12 repelling beads joined by 15 springs

Classical beads a to l move in a plane. Each of the springs ab, ac, bc, cd, cl, de, ef, eg, eh, fg, hi, ij, ik, il, jk has the energy r²/2, and each of the 66 pairs of beads adds −ln r, r being their distance. Springs can cross. Enclose the lowest energy E₀.

Bounds are rounded outwards (lower ones down, upper ones up), the best c down, and energies in other dimensions up. Unless stated otherwise, gaps come from the printed bounds, and shares of the gap are rounded so that they add up.

For any w > 0, −ln r ≥ m(w) − wr²/2 with m = (1 + ln w)/2, and equality at w = 1/r². Giving each pair a weight w leaves Σ m(w) plus a quadratic form in the positions, with the matrix Ω = L − L(w), where L is the springs' graph Laplacian and L(w) that of the weights. So Ω ⪰ 0 proves E₀ ≥ Σ m(w).

Equal weights. The degrees are 2, 2, 4, 2, 4, 2, 2, 2, 4, 2, 2, 2, and det(λ − L) = λ(λ − 3)³(λ² − 7λ + 8)(λ³ − 7λ² + 11λ − 3)². Its lowest nonzero root, 0.3446, must cover the eigenvalue 12w of L(w), so w = 0.02871 (rounded down) and E₀ ≥ −84.17.

Paths. There are 15, 18, 15, 18 pairs at graph distances D = 1, 2, 3, 4. Try w = c/D². By Cauchy–Schwarz a pair's r² is at most D times the sum of r² along a shortest path, so it loads each spring there by c/D, shared equally among such paths. The loads, divided by c, are
cd cl de eh hi il: 1 + 4/2 + (11/2)/3 + 7/4 = 6.5833
ac bc ef eg ij ik: 1 + 2/2 + 2/3 + 5/4 = 3.9167
ab fg jk: 1
Loads up to 1 keep Ω ⪰ 0, so c ≈ 0.1519. The unrounded c gives m ≈ −0.4423, −1.1354, −1.5409, −1.8286 and E₀ ≥ −83.10. Testing Ω directly allows c = 0.2151, for −71.62.

Free weights. E is convex in the Gram matrix of the beads, so its minimum in 11 dimensions is easy to find, and its unrounded distances give the best w, here rounded down.
pairs | D | r | w | m | r in 2D
ab fg jk | 1 | 0.900 | 1.23 | 0.60351 | 0.89
ac bc ef eg ij ik | 1 | 1.836 | 0.296 | −0.10870 | 1.84
cd cl de eh hi il | 1 | 2.688 | 0.138 | −0.49025 | 2.69
ad al bd bl df dg fh gh hj hk jl kl | 2 | 4.219 | 0.0561 | −0.94031 | 4.04–4.41
ce ci ei | 2 | 5.275 | 0.0359 | −1.16351 | 5.28
dh dl hl | 2 | 3.535 | 0.08 | −0.76286 | 3.53
ae ai be bi cf cg cj ck ej ek fi gi | 3 | 6.889 | 0.021 | −1.43162 | 6.72–7.06
ch di el | 3 | 5.086 | 0.0386 | −1.12725 | 5.08
af ag aj ak bf bg bj bk fj fk gj gk | 4 | 8.382 | 0.0142 | −1.62726 | 7.93–8.81
ah bh dj dk fl gl | 4 | 6.881 | 0.0211 | −1.42924 | 6.88
Ω has the diagonal 0.242, 0.242, 2.938, 1.259, 2.938, 0.242, 0.242, 1.259, 2.938, 0.242, 0.242, 1.259, and exact elimination finds only the positive pivots 0.242, 0.02, 0.837, 0.669, 2.00, 0.05, 0.02, 0.163, 0.108, 0.007, 0.003. So E₀ ≥ −67.51. Weights of 14 digits (<0.01 s) give −67.439, and with the best of 150 descents in 2D,
−67.439 ≤ E₀ ≤ −67.390.

Relative to the spring energy, which the virial theorem fixes at 33, the gap is 51% with equal weights, 48% with paths, 13% with the best c and 0.15% with free weights. The relaxed optimum spans 5 dimensions (numerically), with Σx² = 90.0, 90.0, 0.405, 0.405, 0.405 along its principal axes. The trial has Σx² = 90.8, 90.8. Of the gap, from unrounded values, 0.1% is the quadratic form Ω, and the tangents lose 99.9%, led by the rows of ad (48.1%), af (35.1%) and ae (15.1%). The best energies found in 1D (−54.332) and in 3D (−67.438) obey the same bound.